Extended Bose–Hubbard model on the two-leg ladder at filling 1

Each site of the infinite two-leg ladder holds any number of bosons, n = b†b. A site has 2 leg bonds and 1 rung bond.
H = −Σ_leg K_ij − Σ_rung K_ij + 5 Σ_leg n_i n_j + 5 Σ_rung n_i n_j + Σ u_i, with K_ij = b_i†b_j + h.c. and u = 15n(n − 1).
Bound e, the lowest energy per site at mean density ⟨n⟩ = 1.

Bounds and percentage ranges are rounded outwards (lower ends down, upper ends up). Gaps and other percentages come from the printed numbers.

Anderson's bound writes H as a sum of overlapping cluster Hamiltonians h, each at least its lowest level. A chemical potential handles the density: replacing u by v = u − 16n shifts e by −16. Each h conserves N = Σ n, so small N can be diagonalized (levels at or near the minimum are rounded down, to certified floors). For the tail of large N, h is bounded by a sum of one-site floors, since ±K_ij ≤ n_i + n_j, and n_i n_j ≥ 0.
A leg bond has h = −K₁₂ + 5n₁n₂ + (1/3)(v₁ + v₂). On |1, 1⟩, |2, 0⟩ (symmetrized) it is [−17/3, −2; −2, −2/3]. For N = 0…3 the lowest levels are 0, −6.3333, −6.36823, 1.755. For whole n the floor is 5n² − (34/3)n ≥ 5n − 38/3 on each end, so h ≥ 5N − 76/3, which is at least −5.33334 from N = 4 on.
A rung bond has the same h as a leg bond.
So e ≥ 16 − 6.36823 + 1/2 × (−6.36823) ≥ 6.4476.

For the star of bonds around a site, let h be 0.86u − 19.34n at the centre, plus the mean of 0.09u − 5.38n − K + 5n n_centre over its 2 leg neighbours, plus 0.05u − 2.69n − 0.5K + 2.5n n_centre for its rung neighbour. For N = 0…7 the lowest levels are 0, −19.3849, −19.846, −20.094, −20.21458, −19.3374, −18.28, −17.0365, and none is below −15.2153 from there to N = 17. For whole n the floor is 12.9n² − 33.74n ≥ 3.6n − 24.44 on the centre, 0.675n² − 3.865n ≥ 3.6n − 20.49 on each of 2 tips and 0.75n² − 3.94n ≥ 3.6n − 18.95 on one tip, so h ≥ 3.6N − 84.37, which is at least −19.57 from N = 18 on. The stars add up to H with u replaced by u − 27.41n, so e ≥ 27.41 − 20.21458 ≥ 7.1954.

Trial states bound e from above. The best Gutzwiller product of one-site states that was found has n = 1. On-site energy 0, neighbours' interaction 7.5 and hopping 0 give e ≤ 7.5000. Products of clusters of 2 sites, holding all the rung bonds, give 7.4206. A pair gas starts from n = 1 everywhere, with energy 7.5. Exciting a bond to (|2, 0⟩ + |0, 2⟩)/√2 costs Δ = 25, with matrix element τ = 2 on leg and rung bonds. Let ψ be the square root of a distribution that excites disjoint bonds with weight y² each, y = 0.078. As ψ ≥ 0 and no off-diagonal element of H is positive, other hops can be dropped, and a bond that is excited with probability w adds at most w(Δ − 2τ/y). The monomer–dimer recursion gives w ≥ 0.0059052. With 1 and 1/2 bonds per site that adds at most −0.232801, so e ≤ 7.2672. Matrix-product states of bond dimension 2, 4, 8 and 12 give 7.4199, 7.2932, 7.2576 and 7.2571.

In the table, a cluster's bonds first have equal weights within a class, each with its share of its ends. Then each u, n, K_ij and n_i n_j gets its own weight. The chemical potential is optimized for every entry. Sectors up to the listed N are certified one by one, on symmetric states, which hold the lowest level by Perron–Frobenius. A double star is a bond and every bond that touches it. 'With all neighbours' adds every adjacent site, and all bonds among them. A ball of radius 2 has the sites within two steps of one, and their bonds. An asterisk means that the tail's floor is reached, so a higher N could do better. Gaps from the reweighted bounds to 7.2571 are relative to T = 0.491, the size of the hopping energy in the matrix-product state.
clusters | sites | N ≤ | states in the largest sector | e ≥ (equal) | e ≥ (reweighted) | gap | seconds
bonds | 2, 2 | 24 | 13 | 6.4476 | 6.4476 | 165% | 0.2
stars | 4 | 17 | 615 | 7.0952 | 7.1955 | 13% | 2
4-rings | 4 | 8 | 45 | 7.0213 | 7.0213 | 48% | 0.05
double stars | 6, 6 | 25 | 71253 | 7.1323 | 7.2286* | 5.8% | 100
two 4-rings on one bond | 6 | 25 | 35854 | 7.1685 | 7.2333 | 4.8% | 31
bonds with all neighbours | 6, 6 | 25 | 71253 | 7.1600 | 7.2340* | 4.7% | 140
balls of radius 2 | 8 | 15 | 85602 | 7.0456* | 7.0694* | 38% | 35
4-rings with all neighbours | 8 | 19 | 164450 | 7.1964 | 7.2377* | 4.0% | 88

For the 4-rings with all neighbours, leaving the weights of n, of u or of the bonds unoptimized gives 7.2258, 7.2053 or 7.1970. With all weights free, also making equivalent sites agree on every P(n) up to n = 4 gives 7.2511. Thus 7.2511 ≤ e ≤ 7.2571, and the Gutzwiller bound is too high by 49% to 51% of T.

With the hopping scaled by s, using reweighted stars:
s | e ≥ | Gutzwiller e ≤ | its largest |⟨b⟩|
1/4 | 7.4833 | 7.5000 | 0
1/2 | 7.4311 | 7.5000 | 0
3/4 | 7.3378 | 7.5000 | 0
5/4 | 6.9988 | 7.5000 | 0
3/2 | 6.7449 | 7.5000 | 0
2 | 6.0665 | 7.3992 | 0.47
As e is concave in s, the true hopping energy at s = 1 is at least (6.7449 − 7.2571)/0.5 = −1.0244 and at most (7.2571 − 7.4311)/0.5 = −0.348.